Moment hierarchy for the spin-1/2 XXZ model in a field on a bond-depleted simple cubic lattice, J = (0.5, 1, 1), Δ = 2, h = 5

Spins 1/2 with Pauli matrices X, Y, Z sit on an infinite simple cubic lattice with 1/9 of its bonds removed. Its 3D cell has three sites (A1, A2, B), and A1(1,0,0) is A1 shifted by (1,0,0) cells. Each cell's eight bonds form three symmetry classes:
class 1, J₁ = 0.5: A1–A1(1,0,0), A2–A2(1,0,0) (making chains)
class 2, J₂ = 1: A1–B, A1–B(0,−1,0), A2–B(0,0,1), A2–B(0,1,1) (making one-dimensional strands)
class 3, J₃ = 1: A1–A2, A1–A2(0,−1,0) (making chains)
H = Σ J (XᵢXⱼ + YᵢYⱼ + Δ ZᵢZⱼ) − h Σ Zᵢ counts each bond once, with Δ = 2 and h = 5. Bound the ground-state energy per site, e.

Bounds and proved ranges are rounded outwards (lower ends down, upper ends up), and the levels in the term-by-term sum down. Gaps and percentages come from the printed numbers.

Let t₁, t₂, t₃ be the means of ⟨XX + YY⟩ over each class, z₁, z₂, z₃ those of ⟨ZZ⟩ over each class and m(A), m(B) those of ⟨Z⟩ over each letter's sites. Then e = (1/3)t₁ + (4/3)t₂ + (2/3)t₃ + (2/3)z₁ + (8/3)z₂ + (4/3)z₃ − (10/3)m(A) − (5/3)m(B). Averaged over spin rotations about z, a bond has ⟨XX⟩ = ⟨YY⟩ = t/2. Let each bond take the field |J| from an A site and 1.25 |J| from a B site. One bond splits into blocks with ZZ = −1 and 1, with levels −2, 0, 0, 2 in class 1; −2 ± √4.0625, −0.25, 4.25 in class 2; −4, 0, 0, 4 in class 3. Term by term, e ≥ −(2/3) × 2 − (4/3) × 4.0156 − (2/3) × 4 > −9.3542.

Any state bounds e from above. These repeat a unit along the given cell vectors, perhaps with commuting or disjoint gates on top, so that interval arithmetic can evaluate them on the infinite lattice.
optimized unit | repeated by | e ≤
six unentangled spins | (2,0,0) (1,0,−1) (0,1,0) | −4.6666
six spins with 16 commuting gates exp(−iθSᶻSᶻ), one a bond, in local axes | (2,0,0) (1,0,−1) (0,1,0) | −4.9483
two 12-site clusters | (2,1,0) (1,−1,1) (1,−2,−1) | −4.8596
one 12-site cluster joined by three 4-site gates | (2,0,0) (1,0,−1) (0,2,0) | −4.9391

The matrix ⟨P†Q⟩ over any list of operators is positive semidefinite in every state. A ground state averaged over symmetries keeps its energy, so entries can be equated under translations and 8 point operations, and many vanish or coincide by spin symmetries and time reversal. Optimizing over the remaining entries, or moments, is a semidefinite program, whose dual certificate is verified in interval arithmetic. Lists are centred on A1 and B, with 1 included, and reach is the sum of an operator's sites' distances from the centre, in bonds. For example, with A1, A1(1,0,0), B, A2 as sites 0 to 3, the matrix's real part includes
P \ Q | X₀ | X₁ | X₂ | iZ₀Y₂ | iZ₀Y₃
X₀ | 1 | (1/2)t₁ | (1/2)t₂ | (1/2)t₂ | (1/2)t₃
X₁ | (1/2)t₁ | 1 | ⟨X₁X₂⟩ | 0 | 0
X₂ | (1/2)t₂ | ⟨X₁X₂⟩ | 1 | −z₂ | 0
iZ₀Y₂ | (1/2)t₂ | 0 | −z₂ | 1 | ⟨Y₂Y₃⟩
iZ₀Y₃ | (1/2)t₃ | 0 | 0 | ⟨Y₂Y₃⟩ | 1

rung | operators added (how many at each centre) | moments | e ≥ | relative gap to −4.9483 | seconds
1 | X, Y, Z to reach 1 (21+15); H's own bond strings to reach 1 (18+12) | 50 | −5.7619 | 16% | <0.1
2 | X, Y, Z to reach 3 (189+177); H's own bond strings to reach 3 (96+72) | 1169 | −5.6900 | 15% | 2
3 | other Pauli strings on bonds to reach 1 (36+24) | 1373 | −5.1483 | 4.0% | 2
4 | X, Y, Z to reach 4 (387+375); other Pauli strings on bonds to reach 3 (192+144) | 2986 | −5.0203 | 1.5% | 21

Starting from rung 3's −5.1483, each group of operators is either dropped or extended by one shell, and the extensions' gains were used to choose rung 4:
operators | e ≥ if dropped | next reach (how many) | moments | e ≥ if extended
X, Y, Z | −5.6852 | 4 (387+375) | 2143 | −5.1254
H's own bond strings | −5.2125 | 5 (300+288) | 3040 | −5.1454
other Pauli strings on bonds | −5.6900 | 3 (192+144) | 2130 | −5.0231
Dropping other Pauli strings on bonds costs most, 0.5417 or 271% of that rung's gap. Of the extensions that were run, that of other Pauli strings on bonds gains most, 0.1252 or 63% of that rung's gap.

Rung 4 raises the −9.3542 found by hand to −5.0203, with a separate certificate that isn't printed. So −5.0203 ≤ e ≤ −4.9483, which is 0.2817 to 0.3537 below the unentangled state's −4.6666. Diagonalizing 12 sites with periods (2,1,0) (1,0,1) (1,−1,−1) gives an uncertified −4.9822. Minimizing and maximizing a mean under rung 3 and e ≤ −4.9483 bounds it too.
symmetry-averaged mean | rung 4, uncertified | best trial state | proved range
t₁ | −0.165 | −0.103 | −0.709 to 0.295
t₂ | −0.368 | −0.265 | −0.828 to −0.119
t₃ | −0.334 | −0.233 | not run
z₁ | −0.869 | −0.933 | not run
z₂ | −0.895 | −0.947 | not run
z₃ | −0.897 | −0.944 | not run
m(A) | 0.013 | 0.000 | not run
m(B) | 0.029 | 0.000 | −0.141 to 0.457
XX on A1–A1(0,1,0) (2 steps) | 0.046 | not run | −0.192 to 0.371
XX on A1–A2(1,0,0) (2 steps) | 0.036 | not run | −0.205 to 0.342
XX on A1–A1(1,1,0) (3 steps) | −0.024 | not run | −0.349 to 0.276
XX on A1–B(1,0,1) (3 steps) | −0.026 | not run | not run
XX on A1–A1(1,0,1) (4 steps) | 0.018 | not run | not run

At other values of h, rung 3 and a state with commuting gates, its repeating unit and angles chosen afresh for each row, give these bounds, beside some of the rung's uncertified means:
h | e ≥ | e ≤ | relative gap | m(A) | m(B) | XX on A1–A1(0,1,0)
2 | −5.0302 | −4.9483 | 1.7% | 0.02 | 0.02 | 0.05
3 | −5.0534 | −4.9483 | 2.1% | 0.03 | 0.04 | 0.06
4 | −5.0904 | −4.9483 | 2.9% | 0.04 | 0.06 | 0.07
6 | −5.2432 | −4.9483 | 6.0% | 0.10 | 0.17 | 0.14
7 | −5.4087 | −4.9483 | 9.3% | 0.17 | 0.31 | 0.21
9 | −6.0754 | −5.6401 | 7.7% | 0.35 | 0.63 | 0.33